Testing a local energy with a kink for a cubic-plus-quartic potential on the line

(a) A particle on the line has H = −d²/dx² + V with V = x⁴/2 − |x|³/2 (ħ²/2m = 1). E₀ is its lowest energy. It is claimed that ξ = exp(2|x| − 43x²/25 + 7|x|³/30) has Hξ/ξ ≥ C = −14/25 for x ≠ 0, and hence that E₀ ≥ C. Check the argument and its conclusion.
(b) As in (a), with V = 2x⁴ − |x|³/2, ξ = exp(2|x| − 79x²/32 + 11|x|³/24) and C = 15/16.
(c) As in (a), with V = 9x⁴ − |x|³/2, ξ = exp(2|x| − 17x²/5 + 13|x|³/15) and C = 14/5.

Bounds are rounded outwards (lower ones down, upper ones up). Gaps and percentages come from the rounded numbers as printed.

(a) The ground state has no node, so work among even states. By symmetry all formulas are written for x > 0.

With W = −ξ′/ξ = −7x²/10 + 86x/25 − 2 and U = V + W′ − W²,
  W′ = 86/25 − 7x/5 and W² = 49x⁴/100 − 602x³/125 + 9146x²/625 − 344x/25 + 4
  U = x⁴/100 + 1079x³/250 − 9146x²/625 + 309x/25 − 14/25
  U + 14/25 = (1/100)x²(x − 2)² + (1089/250)x(x − 1019/605)² + 2001x/756250 ≥ 0
so the premise is right. But W jumps from 2 to −2 at the origin, which adds −4δ(x) to U. The argument proves only H + 4δ(x) ≥ −14/25.

For real W(x), integrating ‖ψ′ + Wψ‖² by parts gives H = A†A + U, with A = d/dx + W and U = V + W′ − W² (W(0) = 0 leaves no boundary term). As A†A ≥ 0, E₀ ≥ inf U, and a number lies under U if the difference can be written with no negative term. With W = ax, U = x⁴/2 − x³/2 − a²x² + a, and inf U is largest near a = 0.500. For W = x/2,
  W′ = 1/2 and W² = x²/4
  U = x⁴/2 − x³/2 − x²/4 + 1/2
  U − 1/4 = x⁴/2 − x³/2 − x²/4 + 1/4 = (x − 1)²(x²/2 + x/2 + 1/4) ≥ 0
so E₀ ≥ 1/4 = 0.25. That exceeds C, so the conclusion happens to be true.

Upper bound. The mean energy of any trial state is at least E₀. The state ψ = e^(−a²x²/2) has ⟨xⁿ⁺²⟩/⟨xⁿ⟩ = (n + 1)/(2a²) and ⟨x⟩ = 1/(√π·a), and kinetic energy a²/2. So ⟨H⟩ = a²/2 + 3/(8a⁴) − 1/(2√π·a³), which has a minimum near a = 0.943, and a = 1 gives E₀ ≤ 1/2 + 3/8 − 1/(2√π) = 7/8 − 1/(2√π) < 0.593.

So 0.250 ≤ E₀ ≤ 0.593, a gap of 57% of the zero-point energy (0.606). Numerically (uncertified) E₀ ≈ 0.5537. On the same scale the lower bound misses it by 50%, and the upper by 6.5%. C = −0.56 lies below the numerical E₀ by 184% of that scale.

(b) With W = −ξ′/ξ = −11x²/8 + 79x/16 − 2 and U = V + W′ − W²,
  W′ = 79/16 − 11x/4 and W² = 121x⁴/64 − 869x³/64 + 7649x²/256 − 79x/4 + 4
  U = 7x⁴/64 + 837x³/64 − 7649x²/256 + 17x + 15/16
  U − 15/16 = 7x⁴/64 + 837x³/64 − 7649x²/256 + 17x = x(x − 1)²(7x/64 + 4057/1024) + (9559/1024)x(x − 13/11)² ≥ 0
so the premise is right. But W jumps from 2 to −2 at the origin, which adds −4δ(x) to U. The argument proves only H + 4δ(x) ≥ 15/16.

With W = bx² + ax, U = (2 − b²)x⁴ − (2ab + 1/2)x³ − a²x² + 2bx + a, and inf U is largest near a = 1.06 and b = 0.483. For W = 2x²/5 + 11x/10,
  W′ = 4x/5 + 11/10 and W² = 4x⁴/25 + 22x³/25 + 121x²/100
  U = 46x⁴/25 − 69x³/50 − 121x²/100 + 4x/5 + 11/10
  U − 941/960 = (x − 5/6)²(46x²/25 + 253x/150 + 11/90) + (181/900)(x − 5/12)² ≥ 0
so E₀ ≥ 941/960 > 0.980. That exceeds C, so the conclusion happens to be true.

Upper bound. The state ψ = e^(−a²x²/2) has ⟨xⁿ⁺²⟩/⟨xⁿ⟩ = (n + 1)/(2a²) and ⟨x⟩ = 1/(√π·a), and kinetic energy a²/2. So ⟨H⟩ = a²/2 + 3/(2a⁴) − 1/(2√π·a³), which has a minimum near a = 1.30, and a = 4/3 gives E₀ ≤ 8/9 + 243/512 − 27/(128√π) < 1.245.

So 0.980 ≤ E₀ ≤ 1.245, a gap of 22% of the zero-point energy (1.21). Numerically (uncertified) E₀ ≈ 1.2116. On the same scale the lower bound misses it by 19%, and the upper by 2.8%. C = 0.9375 lies below the numerical E₀ by 23% of that scale.

(c) With W = −ξ′/ξ = −13x²/5 + 34x/5 − 2 and U = V + W′ − W²,
  W′ = 34/5 − 26x/5 and W² = 169x⁴/25 − 884x³/25 + 1416x²/25 − 136x/5 + 4
  U = 56x⁴/25 + 1743x³/50 − 1416x²/25 + 22x + 14/5
  U − 14/5 = 56x⁴/25 + 1743x³/50 − 1416x²/25 + 22x = x(x − 3/4)²(56x/25 + 1811/50) + 2x(x − 357/400)² + 2651x/80000 ≥ 0
so the premise is right. But W jumps from 2 to −2 at the origin, which adds −4δ(x) to U. The argument proves only H + 4δ(x) ≥ 14/5.

The state ψ = e^(−a²x²/2) has ⟨xⁿ⁺²⟩/⟨xⁿ⟩ = (n + 1)/(2a²) and ⟨x⟩ = 1/(√π·a), and kinetic energy a²/2. So ⟨H⟩ = a²/2 + 27/(4a⁴) − 1/(2√π·a³), which has a minimum near a = 1.72, and a = 5/3 gives E₀ ≤ 25/18 + 2187/2500 − 27/(250√π) < 2.203. That is less than C, so the conclusion is false.

A valid lower bound. With W = bx² + ax, U = (9 − b²)x⁴ − (2ab + 1/2)x³ − a²x² + 2bx + a, and inf U is largest near a = 1.91 and b = 1.05. For W = 5x²/4 + 15x/8,
  W′ = 5x/2 + 15/8 and W² = 25x⁴/16 + 75x³/16 + 225x²/64
  U = 119x⁴/16 − 83x³/16 − 225x²/64 + 5x/2 + 15/8
  U − 46/25 = (x − 7/10)²(119x²/16 + 209x/40 + 1/14) + 117x²/1400 + 159x/4000 ≥ 0
so E₀ ≥ 46/25 = 1.84.

So 1.840 ≤ E₀ ≤ 2.203, a gap of 17% of the zero-point energy. Numerically (uncertified) E₀ ≈ 2.1493. On the same scale the lower bound misses it by 14%, and the upper by 2.5%. C = 2.8 lies above the numerical E₀ by 30% of that scale.